Casimir bounds for Cr₉ as a triangle of triangles

All 9 sites are Cr³⁺ (s = 3/2). H = Σ J Sᵢ·Sⱼ over 12 bonds (model values, cm⁻¹):
J = 8 on 1–2, 1–3, 1–9, 2–3, 3–4, 4–5, 4–6, 5–6, 6–7, 7–8, 7–9, 8–9
Bound E₀, the lowest of its 262,144 energies, by splitting H into solvable pieces.

Bounds are rounded outwards (lower ones down, upper ones up). Gaps, the slack and its shares come from the printed numbers.

If H is a sum of pieces, E₀ is at least the sum of their lowest eigenvalues. S(A) sums the spins on the sites A, so S(A)² = Σ s(s+1) + 2Σ Sᵢ·Sⱼ. Two such spins of sizes a and b, coupled to c (written a ⊗ b → c), have S(A)·S(B) = [c(c+1) − a(a+1) − b(b+1)]/2. Images are under the 6 symmetries generated by (1 3)(4 9)(5 8)(6 7) and (1 4 7)(2 5 8)(3 6 9).

Minimizing each bond, E₀ ≥ −12×8×(3/2)×(3/2 + 1) = −360. That would need S₁·S(2,3,9) = −3×3.75 = −11.25, below its minimum −8.25.

A star is a site with some of its neighbours. A linear program shares the couplings among stars:
  4 S₁·S(2,3,9) ≥ −4×(3/2)×(9/2 + 1) = −33; likewise S₃·S(1,2,4), S₄·S(3,5,6), S₆·S(4,5,7), S₇·S(6,8,9) and S₉·S(1,7,8)
  4 S₂·S(1,3) ≥ −4×(3/2)×(3 + 1) = −24; likewise S₅·S(4,6) and S₈·S(7,9)
Pairs in several pieces get their full J: 2×4 = 8 on 1–2, 1–3, 1–9 (and pairs equivalent by symmetry). So E₀ ≥ −6×33 − 3×24 = −270. No weights do better: ⟨Sᵢ·Sⱼ⟩ = −3 on 1–2, 1–3, 2–3, 4–5, 4–6, 5–6, 7–8, 7–9, 8–9; −2.25 on 1–9, 3–4, 6–7 obeys all such inequalities at this energy. But it makes S(1,2,3)² = 11.25 + 2×(−3×3) = −6.75, below its minimum 0.75.

Adding triangles:
  4 S(1,2,3)² ≥ 4×(1/2)×(3/2) = 3; likewise S(4,5,6)² and S(7,8,9)²
  8 S₁·S₉ ≥ −8×(3/2)×(3/2 + 1) = −30; likewise S₃·S₄ and S₆·S₇
Subtract the squares' s(s+1) terms, 36×3.75 = 135. So E₀ ≥ 3×3 − 3×30 − 135 = −216.

S(A)², S(B)² and S(A)·S(B) commute, so mixed pieces are solvable too, bonded or not:
  −(1/10) S(1,2,3)·S(5,6,7,8) + (1/20) S(1,2,3)² + (1/20) S(5,6,7,8)² is least at 1/2 ⊗ 0 → 1/2: −(1/10)×0 + (1/20)×(3/4) + (1/20)×0 = 3/80 [3 images]
  −(1/20) S₁·S(4…8) + (1/40) S(4…8)² is least at 3/2 ⊗ 3/2 → 3: −(1/20)×(9/4) + (1/40)×(15/4) = −3/160 [6 images]
  −(3/20) S(1,6)·S(3,4,8) + (1/40) S(1,6)² + (1/10) S(3,4,8)² is least at 3 ⊗ 3/2 → 9/2: −(3/20)×(9/2) + (1/40)×12 + (1/10)×(15/4) = 0 [3 images]
  (13/20) S(1,6)·S(7,8,9) + (3/40) S(1,6)² + (9/10) S(7,8,9)² is least at 2 ⊗ 1/2 → 3/2: (13/20)×(−3/2) + (3/40)×6 + (9/10)×(3/4) = 3/20 [3 images]
  (63/20) S₁·S(2,3,9) + (27/40) S(2,3,9)² is least at 3/2 ⊗ 7/2 → 2: (63/20)×(−27/4) + (27/40)×(63/4) = −1701/160 [6 images]
  −(17/10) S₁·S(7,8) + (27/40) S(7,8)² is least at 3/2 ⊗ 1 → 5/2: −(17/10)×(3/2) + (27/40)×2 = −6/5 [6 images]
  −(1/5) S₂·S(4,9) + (1/20) S(4,9)² is least at 3/2 ⊗ 3 → 9/2: −(1/5)×(9/2) + (1/20)×12 = −3/10 [3 images]
Pairs in several pieces get their full J: 63/20 + 9/5 + 2×27/20 + 2×1/10 + 3×1/20 = 8 on 1–2; 2×63/20 + 9/5 + 1/10 + 2×1/20 − 2×3/20 = 8 on 1–3; 27/20 + 13/20 + 1/20 − 2×1/20 − 1/10 − 3/20 − 17/10 = 0 on 1–4; 1/5 + 1/20 − 1/20 − 2×1/10 = 0 on 1–5; 3/20 + 1/10 + 1/20 − 2×1/20 − 2×1/10 = 0 on 1–6; 27/20 + 13/20 + 1/10 + 2×1/20 − 1/20 − 1/10 − 3/20 − 1/5 − 17/10 = 0 on 1–8; 2×63/20 + 2×13/20 + 1/5 + 1/10 + 2×1/20 = 8 on 1–9; 1/10 + 2×1/20 − 2×1/10 = 0 on 2–5 (and pairs equivalent by symmetry). Subtract the squares' s(s+1) terms, (639/20)×(15/4) = 1917/16. So E₀ ≥ 3×3/80 − 6×3/160 + 3×3/20 − 6×1701/160 − 6×6/5 − 3×3/10 − 1917/16 = −765/4.

Any state's mean energy bounds E₀ from above. A collinear state with 3, 6, 9 down frustrates 1–2, 4–5, 7–8 and gives −9×18 + 3×18 = −108. In a coupled state Sᵢ acts as gᵢS(A) (projection theorem), with g = 1 at first. Joining A to B adds the energy K times the product S(A)·S(B), where K = Σ J gᵢgⱼ over the bonds between them:
  Align S(6,8) to 3: g = 1/2.
  S(6,8) with S₇, 3 ⊗ 3/2 → 3/2: product (3.75 − 12 − 3.75)/2 = −6, K = 2×8×(1/2) = 8, energy −48; g scales by (12 − 6)/3.75 = 8/5 and −3/5.
  S₅ with S(6,7,8), 3/2 ⊗ 3/2 → 1: product (2 − 3.75 − 3.75)/2 = −2.75, K = 8×(4/5) = 6.4, energy −17.6; g scales by 1/2 and 1/2.
  S₃ with S(5,6,7,8), 3/2 ⊗ 1 → 5/2: product (8.75 − 3.75 − 2)/2 = 1.5, K = 0, energy 0; g scales by (3.75 + 1.5)/8.75 = 3/5 and 2/5.
  S(3,5,6,7,8) with S₄, 5/2 ⊗ 3/2 → 1: product (2 − 8.75 − 3.75)/2 = −5.25, K = 8×(3/5) + 8×(1/5) + 8×(4/25) = 7.68, energy −40.32; g scales by (8.75 − 5.25)/2 = 7/4 and −3/4.
  S₂ with S(3…8), 3/2 ⊗ 1 → 1/2: product (0.75 − 3.75 − 2)/2 = −2.5, K = 8×(21/20) = 8.4, energy −21; g scales by (3.75 − 2.5)/0.75 = 5/3 and −2/3.
  S(2…8) with S₉, 1/2 ⊗ 3/2 → 2: product (6 − 0.75 − 3.75)/2 = 0.75, K = 8×(7/50) + 8×(−14/75) = −28/75, energy −0.28; g scales by (0.75 + 0.75)/6 = 1/4 and 3/4.
  S₁ with S(2…9), 3/2 ⊗ 2 → 1/2: product (0.75 − 3.75 − 6)/2 = −4.5, K = 8×(5/12) + 8×(−7/40) + 8×(3/4) = 119/15, energy −35.7.
So E₀ ≤ −48 − 17.6 − 40.32 − 21 − 0.28 − 35.7 = −162.9, with S = 1/2.

method | certified E₀ | relative gap to −177.86
12 bonds | ≥ −360.00 | 102%
+ 27 stars | ≥ −270.00 | 52%
+ 3 triangles | ≥ −216.00 | 21%
30 pieces as above | ≥ −191.25 | 7.5%
best mixed pieces found (0.1 s) | ≥ −190.57 | 7.1%
SDP, ⟨O†O⟩ ≥ 0 for O linear in the spins (8 moments, <0.1 s) | ≥ −225.01 | 27%
SDP, O quadratic (132 moments, 0.1 s) | ≥ −184.56 | 3.8%
collinear | ≤ −108.00 | 39%
coupled | ≤ −162.90 | 8.4%
matrix-product state (80 multiplets kept, S = 1/2, 1 s) | ≤ −177.86 | 0

Uncertified ⟨Sᵢ·Sⱼ⟩, averaged over images, in the matrix-product state (coupled state in brackets): −1.79 (−1.82) on 1–2, −1.01 (0.02) on 1–3, −2.82 (−3.18) on 1–9. The last split's slack, −177.86 + 191.25 = 13.39, divides among its pieces by how far their means in that state (from unrounded correlations) exceed their minima:
piece | mean | minimum | share with images
3.15 S₁·S(2,3,9) + 0.675 S(2,3,9)² | −9.98 | −1701/160 | 29%
−1.7 S₁·S(7,8) + 0.675 S(7,8)² | −0.56 | −1.2 | 29%
0.65 S(1,6)·S(7,8,9) + 0.075 S(1,6)² + 0.9 S(7,8,9)² | 1.07 | 0.15 | 21%
−0.15 S(1,6)·S(3,4,8) + 0.025 S(1,6)² + 0.1 S(3,4,8)² | 0.45 | 0 | 10%
−0.1 S(1,2,3)·S(5,6,7,8) + 0.05 S(1,2,3)² + 0.05 S(5,6,7,8)² | 0.32 | 0.0375 | 6%
−0.2 S₂·S(4,9) + 0.05 S(4,9)² | −0.13 | −0.3 | 4%
−0.05 S₁·S(4…8) + 0.025 S(4…8)² | 0.014 | −3/160 | 1%